Three bosons in a quartic double well, in one dimension

Three bosons (ħ = m = 1) move in the continuum on the whole line, in the potential v(x) = 0.1x⁴ − 0.2x². They have the Rydberg-dressed repulsion w(r) = 1/[1 + r⁶]. E is the lowest level, and E′ the second level.

Bounds, including those on v and orbital energies, are rounded outwards (lower ones down, upper ones up). Gaps come from the printed numbers.

Cutting the line at ±5 with Neumann conditions can only lower E, and v ≥ 57.500 outside. With one, two or three particles out there, their repulsion dropped and the rest bounded as below, the energy is at least 0.793 + 57.500 = 58.293, 0.169 + 2 × 57.500 = 115.169 or 3 × 57.500 = 172.500. So a lower bound for |x| < 5 holds on the whole line, up to 58.293.

Inside the cuts, orbitals 1 to 5 have energies of at least 0.169, 0.776, 1.735, 2.852, 4.105. Dropping w gives E ≥ 3 × 0.169 = 0.507.

A preliminary trial state gives E ≤ 1.86. Bazley's inequality w ≥ P[P(w + c)⁻¹P]⁻¹P − c holds for any projection P and shift c > 0. If P keeps the orbital products with energy under the cutoff 1.86 + 3c, all others stay at or above 1.86, and a finite matrix gives the bound. Projected singly, the pairs in the orbitals (1,1,1), even or odd under exchange, would trade means for harmonic means:
pair | number | ⟨w⟩ | 1/⟨1/(w + 0.05)⟩ − 0.05
(1,1) even | 3 | 0.564 | 0.152
First order is about 0.507 + 3 × 0.564 ≈ 2.199. The cutoff 2.01 keeps three states and gives 1.311. The best trial state's main configurations in the first eight orbitals have these uncertified weights.
orbitals | energy | in that matrix's lowest state | in the best trial state
(1,1,1) | 3 × 0.169 = 0.507 | 0.9344 | 0.8069
(1,2,2) | 0.169 + 2 × 0.776 = 1.721 | 0.0656 | 0.0981
(1,1,3) | 2 × 0.169 + 1.735 = 2.073 | left out | 0.0913
(1,3,3) | 0.169 + 2 × 1.735 = 3.639 | left out | 0.0013
(2,3,4) | 0.776 + 1.735 + 2.852 = 5.363 | left out | 0.0005
(3,3,3) | 3 × 1.735 = 5.205 | left out | 0.0005
(2,2,5) | 2 × 0.776 + 4.105 = 5.657 | left out | 0.0004
all others | – | under 0.0005 | 0.0010

Rayleigh–Ritz with walls at ±5 gives upper bounds, and gaps are relative to w's effect, 1.35.
c | cutoff | Neumann states | lower | upper | gap | time
0.05 | 2.01 | 3 | 1.31 | 2.06 | 56% | 20 ms
0.5 | 3.36 | 8 | 1.72 | 1.87 | 11% | 20 ms
1.5 | 6.36 | 22 | 1.8468 | 1.8557 | 0.66% | 30 ms
3 | 10.86 | 57 | 1.8509 | 1.8548 | 0.29% | 30 ms
7 | 22.86 | 248 | 1.85361 | 1.85421 | 0.044% | 50 ms
15 | 46.86 | 1065 | 1.854020 | 1.854052 | 0.0024% | 0.54 s
At the fixed cutoff 22.86, c = 0.35 gives 1.84771, c = 3.5 gives 1.85308, c = 7 gives 1.85361 and c = 7.7 gives only the omitted states' 22.86 − 3 × 7.7 = −0.24. Altogether 1.854020 ≤ E ≤ 1.854052.

The same method encloses the other states.
state | bound without w (inside the cuts) | main orbitals and weight | lower | upper | minus E
second level | 1.114 | (1,1,2), 76% | 2.670514 | 2.670547 | [0.816462, 0.816527]
third level | 1.721 | (1,2,2), 56% | 3.286511 | 3.286548 | [1.432459, 1.432528]

Other repulsions give:
w | E | E′ − E
0.1/[1 + r⁶] | [0.67374, 0.67376] | [0.63023, 0.63026]
0.25/[1 + r⁶] | [0.90744, 0.90746] | [0.66560, 0.66565]
0.5/[1 + r⁶] | [1.26045, 1.26049] | [0.72346, 0.72355]
1.5/[1 + r⁶] | [2.34374, 2.34389] | [0.87855, 0.87886]